Ground-state bootstrap of three planar rotors with antiferromagnetic coupling

The angles φⱼ have period 2π, and nⱼ = −i ∂/∂φⱼ has no cut-off. H = 0.5n₁² + n₂² + n₃² + V, with
  V = −2 cos φ₁ + 2 cos φ₂ + 0.5 cos(φ₁ − φ₃) + 0.5 cos(φ₂ − φ₃).
Bound the ground energy E₀ on both sides.

Bounds, including derived ones, are rounded outwards (lower ones down, upper ones up). Gaps and growth factors come from the printed numbers.

The ground state is invariant under (φ₁, φ₂, φ₃) → (−φ₁, −φ₂, −φ₃). For an angle θ, write i[H, θ] = 2κm with [θ, m] = i, and V′ = i[m, V]. The stationarity of m sin tθ is the recursion 2κt⟨m cos tθ m⟩ = ⟨V′ sin tθ⟩ − ½κt³⟨cos tθ⟩. For instance, at t = 1:
  θ = φ₁: κ = 0.5, m = n₁, V′ = 2 sin φ₁ − 0.5 sin(φ₁ − φ₃)
    ⟨m cos θ m⟩ = 1 − 0.25⟨cos φ₁⟩ − 0.25⟨cos φ₃⟩ − ⟨cos 2φ₁⟩ + 0.25⟨cos(2φ₁ − φ₃)⟩
  θ = φ₁ − φ₃: κ = 1.5, m = (n₁ − 2n₃)/3, V′ = (4 sin φ₁ − 3 sin(φ₁ − φ₃) − 2 sin(φ₂ − φ₃))/6
    ⟨m cos θ m⟩ = (−3 + 4⟨cos φ₃⟩ − 9⟨cos(φ₁ − φ₃)⟩ − 2⟨cos(φ₁ − φ₂)⟩ − 4⟨cos(2φ₁ − φ₃)⟩ + 3⟨cos(2φ₁ − 2φ₃)⟩ + 2⟨cos(φ₁ + φ₂ − 2φ₃)⟩)/36
  θ = φ₂: κ = 1, m = n₂, V′ = −2 sin φ₂ − 0.5 sin(φ₂ − φ₃)
    ⟨m cos θ m⟩ = −0.5 − 0.25⟨cos φ₂⟩ − 0.125⟨cos φ₃⟩ + 0.5⟨cos 2φ₂⟩ + 0.125⟨cos(2φ₂ − φ₃)⟩

For a real periodic F, H is the local energy ε = (H exp F)/exp F plus a positive form in the operators ∂ⱼ − ∂ⱼF. Take
  F = 1.25 cos φ₁ − 0.83 cos φ₂ − 0.19 cos(φ₁ − φ₃) − 0.15 cos(φ₂ − φ₃)
  ∂₁F = −1.25 sin φ₁ + 0.19 sin(φ₁ − φ₃)
  ∂₂F = 0.83 sin φ₂ + 0.15 sin(φ₂ − φ₃)
  ∂₃F = −0.19 sin(φ₁ − φ₃) − 0.15 sin(φ₂ − φ₃)
  ε = −0.78465 − 1.375 cos φ₁ + 1.17 cos φ₂ − 0.00575 cos φ₃ + 0.390625 cos 2φ₁ + 0.215 cos(φ₁ − φ₃) − 0.0285 cos(φ₁ − φ₂) + 0.34445 cos 2φ₂ + 0.2 cos(φ₂ − φ₃) − 0.11875 cos(2φ₁ − φ₃) + 0.1245 cos(2φ₂ − φ₃) + 0.027075 cos(2φ₁ − 2φ₃) + 0.0285 cos(φ₁ + φ₂ − 2φ₃) + 0.0225 cos(2φ₂ − 2φ₃)
A sum of squares proves ε ≥ −2.65, so E₀ ≥ −2.65.

At level L, an operator O combines products of up to L of V's exponentials, and of up to L − 1 with one nⱼ. Every state has ⟨O†O⟩ ≥ 0, and the ground state is stationary and has ⟨O†[H, O]⟩ ≥ 0 too. The least and greatest ⟨H⟩ that they allow bound E₀, by exactly checked semidefinite duals. The gap is from the lower bound to the best trial energy, relative to the zero-point energy, E₀ − min V ≈ 1.69.

L | operators | lower, from ⟨O†O⟩ alone | lower | upper | gap | seconds
1 | 12 | −2.63 | −2.58 | none | 0.088 | 0.1
2 | 62 | −2.447 | −2.4352 | −1.61 | 0.0020 | 8

Trial states give E₀ ≤ −2.396 (a product state) and E₀ ≤ −2.4318 (all |nⱼ| ≤ 9). The bootstrap's upper bound can't pass about −2.20, the ground energy with n shifted by (0.5, 0.5, 0.5), whose commutators are the same. With constraints left out at level 2:

restriction | lower | distance from the best trial energy grows by
no exponential multiplies an nⱼ | −2.468 | ×11
⟨O†[H, O]⟩ ≥ 0 only at level 1, stationarity kept | −2.447 | ×4.5
no new operator uses φ₁ | −2.460 | ×8.3
no new operator uses φ₂ | −2.471 | ×12
no new operator uses φ₂ − φ₃ | −2.4380 | ×1.8

The constraints bound other means too. The last two columns are uncertified.

mean of | certified at level 2, with ⟨H⟩ ≤ the trial energy | an optimum of ⟨O†O⟩ ≥ 0 at level 1 | product state
cos(φ₁ − φ₃) | [−0.117, −0.081] | −0.16 | −0.033
cos(φ₂ − φ₃) | [−0.062, −0.030] | −0.096 | 0.030
cos φ₁ | [0.8130, 0.8192] | 0.81 | 0.82
cos φ₂ | [−0.746, −0.728] | −0.74 | −0.74
n₁² | [0.626, 0.646] | 0.53 | 0.64
n₁n₂ | [−0.0006, 0.0083] | 0.0070 | 0 within 10⁻⁴
n₃² | [0.0130, 0.0192] | 0.022 | 0.00081

O = −sin φ₁ − 0.2 sin φ₂ − 0.5 sin(φ₁ − φ₃) + 0.2 sin(φ₂ − φ₃) has zero mean, ⟨O[H, O]⟩ ≤ 0.646 and ⟨O²⟩ ≥ 0.555, so E₁ − E₀ ≤ 1.164 (diagonalization gives 0.889). The harmonic approximation min V + ½Σω, with min V ≈ −4.123 and ω ≈ 0.67, 1.44, 2.03, gives −2.053, which is provably too high.